A one-dimensional cluster A₂B₂ with contact forces

The real line holds two bosons A of mass 3 and two bosons B of mass 4. H = Σpᵢ²/2mᵢ + Σgᵢⱼδ(xᵢ − xⱼ) over six pairs (ħ = 1), where g(AA) = −4, g(AB) = −3 and g(BB) = 2. Is A₂B₂ stable, and where is the bottom E of its spectrum?

Decimal bounds, including those on the margin of stability, are rounded outwards (lower ones down, upper ones up). Percentages come from the printed bounds.

A pair of reduced mass μ has the cusp exp(−κ|x|), with κ = −μg: κ(AA) = 4 × 3/2 = 6, κ(AB) = 3 × 12/7 = 36/7 and κ(BB) = −2 × 2 = −4. So A₂ is bound at −½ × 6 × 4 = −12 and AB is bound at −½ × 36/7 × 3 = −54/7.

Hall–Post: the internal kinetic energy is the sum of the pairs' relative ones with weights (mᵢ + mⱼ)/14, and each weight divides that pair's energy. Dropping the BB repulsion leaves E ≥ −12/(3/7) − 4 × (54/7)/(1/2) = −628/7 ≥ −89.7143.

Barta: E is at least the least Hψ/ψ of any positive ψ. The product ψ of the six cusps cancels every δ, and decays in each gap at the rate a = Σκ of the pairs spanning it. With vᵢ = −∂ᵢ ln ψ/mᵢ, the four orderings up to reflection have
ordering | a | v | Hψ/ψ = −Σ½mv² | probability, rounded to sum to 1
AABB | 114/7, 144/7, 44/7 | −38/7, −10/7, 25/7, 11/7 | −2166/49 − 150/49 − 1250/49 − 242/49 = −544/7 | 0.1936
ABAB | 114/7, 86/7, 44/7 | −38/7, 1, 2, 11/7 | −2166/49 − 2 − 6 − 242/49 = −400/7 | 0.3241
ABBA | 114/7, 86/7, 114/7 | −38/7, 1, −1, 38/7 | −2166/49 − 2 − 2 − 2166/49 = −4528/49 | 0.0625
BAAB | 44/7, 86/7, 44/7 | −11/7, −2, 2, 11/7 | −242/49 − 6 − 6 − 242/49 = −1072/49 | 0.4198
The least value, in ABBA, proves E ≥ −4528/49 ≥ −92.4082. The probabilities go as 1/Πa, halved for ABBA and BAAB with no separate mirror image, and averaging with their unrounded values gives E ≤ −48.5245.

The v need not be a gradient. Squaring ∂ᵢ + mᵢvᵢ proves E ≥ −max Σ½mv² whenever the separation speeds of two neighbours, before and after their exchange, add up to at least −2g: 8 for AA, 6 for AB and −4 for BB. The optimum rounds to this, with v reversed and negated in mirror images.
ordering | v | Σ½mv²
AABB | −4.78, −0.78, 3.08, 1.08 | 56.4908
ABAB | −4.97, −0.3, 1.84, 2.66 | 56.46095
ABBA | −4.18, 1, −1, 4.18 | 56.4172
BAAB | −3.33, −2, 2, 3.33 | 56.3556
In ABAB, for instance, AB has 4.67 + 1.33 = 6 with BAAB, BA has 2.14 + 3.86 = 6 with AABB and AB has 0.82 + 5.18 = 6 with ABBA. Hence E ≥ −56.4908.

For an upper bound, let the rate in a gap depend freely on the two groups that it separates: a = 15.1 for A–AB₂, 9.5 for B–A₂B, 19.5 for A₂–B₂ and 14.9 for AB–AB.
ordering | probability | v | Σ½mv² | contacts Σga
AABB | 0.2659 | −151/30, −22/15, 2.5, 2.375 | 65.01 | −60.4 − 58.5 + 19 = −99.9
ABAB | 0.3480 | −151/30, 0.05, 1.8, 2.375 | 54.15 | −45.3 − 44.7 − 28.5 = −118.5
ABBA | 0.1095 | −151/30, 0.05, −0.05, 151/30 | 76.01 | −45.3 + 29.8 − 45.3 = −60.8
BAAB | 0.2766 | −2.375, −1.8, 1.8, 2.375 | 32.28 | −28.5 − 59.6 − 28.5 = −116.6
The unrounded entries give E ≤ −53.3291, and sums of 3, 8 and 24 such functions, with identical particles told apart and then symmetrized, give −53.9319, −54.3042 and −54.3784 (0.81 s).

Against E ≤ −54.3784, relative gaps are 65% for Hall–Post, 70% for Barta and 3.8% for the unrounded v, whose bound is −56.4445 (8 ms). Dropping the BB repulsion lowers that to −64.298. Uncertified, the optimum's multipliers (and the trial state) give probability 0.339 (0.357) to ABAB, 0.328 (0.288) to AABB and 0.189 (0.241) to BAAB, the trial state's three likeliest orderings, while ⟨δ⟩ is 8.37 (8.22) for AA, 7.06 (6.94) for AB and 2.65 (3.72) for BB.

The same bound on the fragments gives thresholds of at least −36.4532 for B + A₂B, −108/7 for AB + AB, at least −14.4186 for A + AB₂ and −12 for A₂ + B₂. So A₂B₂ is stable, by at least 17.9252, or about 33% of |E|.